The transverse-field Ising model on a 15-site fragment of the square lattice, at Γ = 3

With Pauli matrices on 15 sites, H = C − Γ Σ Xᵢ and C = Σ J ZᵢZⱼ over 20 bonds:
J = 1 on the path 6–7–…–10, 1–2, 1–3, 2–4, 3–4, 3–8, 4–5, 4–9, 5–10, 6–11, 7–12, 8–13, 11–12, 12–13, 12–14, 13–15, 14–15
Bound the lowest energy E₀.

Bounds are rounded outwards (lower ones down, upper ones up), and the values g(b) are rounded down before they are summed. Errors come from the printed bounds.

C is least, −20, in 2 configurations, such as {2,3,5,7,9,11,13,14} down. So −20 − 15×3 = −65 ≤ E₀ ≤ −45, the energy with every X = 1. Give each site half of its bonds' energy, of size at most ½Σ|J|. Xᵢ anticommutes with that, so E₀ ≥ −8×√(3² + 1²) − 4×√(3² + 1.5²) − 3×√(3² + 2²) ≥ −49.532.

No off-diagonal element is positive, so E₀ ≥ min Hψ/ψ over configurations, for any ψ > 0 (Barta). Take ψ = r^(C/2) with r = 0.852. If flipping site i raises C by 2bᵢ, then Hψ/ψ = Σ g(bᵢ) with g(b) = −b/2 − 3×0.852ᵇ, which is at least −3.581 at b = 4, −3.356 at 3, −3.178 at 2, −3.056 at 1, −3 at 0, −3.022 at −1, −3.133 at −2, −3.351 at −3, −3.694 at −4. The worst configuration at 8 of the 19 values of C:
C | configurations | down spins of the worst | Hψ/ψ
−20 | 2 | {2,3,5,7,9,11,13,14} | 3g(4) + 4g(3) + 8g(2) ≥ −49.591
−16 | 28 | {1,4,6,8,10,12} | 3g(4) + 3g(3) + 6g(2) + g(1) + g(0) + g(−2) ≥ −49.068
−14 | 48 | {2,3,5,7,9,11,14} | g(4) + 3g(3) + 9g(2) + g(0) + g(−3) ≥ −48.602
−6 | 2320 | {2,3,5,7,9} | g(4) + 3g(3) + 5g(2) + g(0) + 4g(−2) + g(−3) ≥ −48.422
0 | 6280 | {2,3,5,9} | g(4) + 2g(3) + 4g(2) + g(0) + 4g(−2) + 2g(−3) + g(−4) ≥ −48.933
6 | 2320 | {2,3,5} | g(3) + 4g(2) + g(0) + 5g(−2) + 3g(−3) + g(−4) ≥ −48.48
16 | 28 | {1} | g(2) + g(0) + g(−1) + 6g(−2) + 3g(−3) + 3g(−4) ≥ −49.133
20 | 2 | {} | 8g(−2) + 4g(−3) + 3g(−4) ≥ −49.55
The other 11 values of C give at least −49.027, so Barta's bound is E₀ ≥ −49.591.

The eigenvector certifies −46.78108 ≤ E₀ ≤ −46.78107. It has mean X ≈ 0.95, and weight ≈ 0.0025 on the 2 minima of C. Optimized Barta and Rayleigh bounds, with sizes counted after symmetry, and errors from that upper end relative to the 1.78107 that it gains below −45:
  log ψ ∝ C (1 parameter): −49.575 (157%) and −46.737 (2.5%)
  a weight per bond (5 parameters): −49.398 (147%) and −46.737 (2.5%)
  + ZᵢZⱼ at distance 2 (13 parameters, 0.3 s): −47.325 (31%) and −46.7783 (0.16%)
  + all ZᵢZⱼ (26 parameters, 0.8 s): −46.973 (11%) and −46.78072 (0.020%)
  + any function of each bᵢ (31 parameters, 0.6 s): −46.862 (4.5%) and −46.78096 (<0.01%)
Minimizing ⟨H⟩ subject only to ⟨O†O⟩ ≥ 0 needs no enumeration. It gives −46.849 (3.8%; 83 moments) with O spanned by 1 and single Paulis, −46.849 (3.8%; 161 moments) with bond ZZ too and −46.7832 (0.12%; 922 moments, 1 s) with all bond strings.

The two simple lower bounds at other fields, each retuned:
Γ | anticommutation ≥ | r | Barta ≥ | E₀ ≤
0.25 | −20.38 | 0.446 | −20.52 | −20.19
1 | −25.24 | 0.673 | −25.46 | −23.09
10 | −151.45 | 0.9514 | −151.45 | −150.50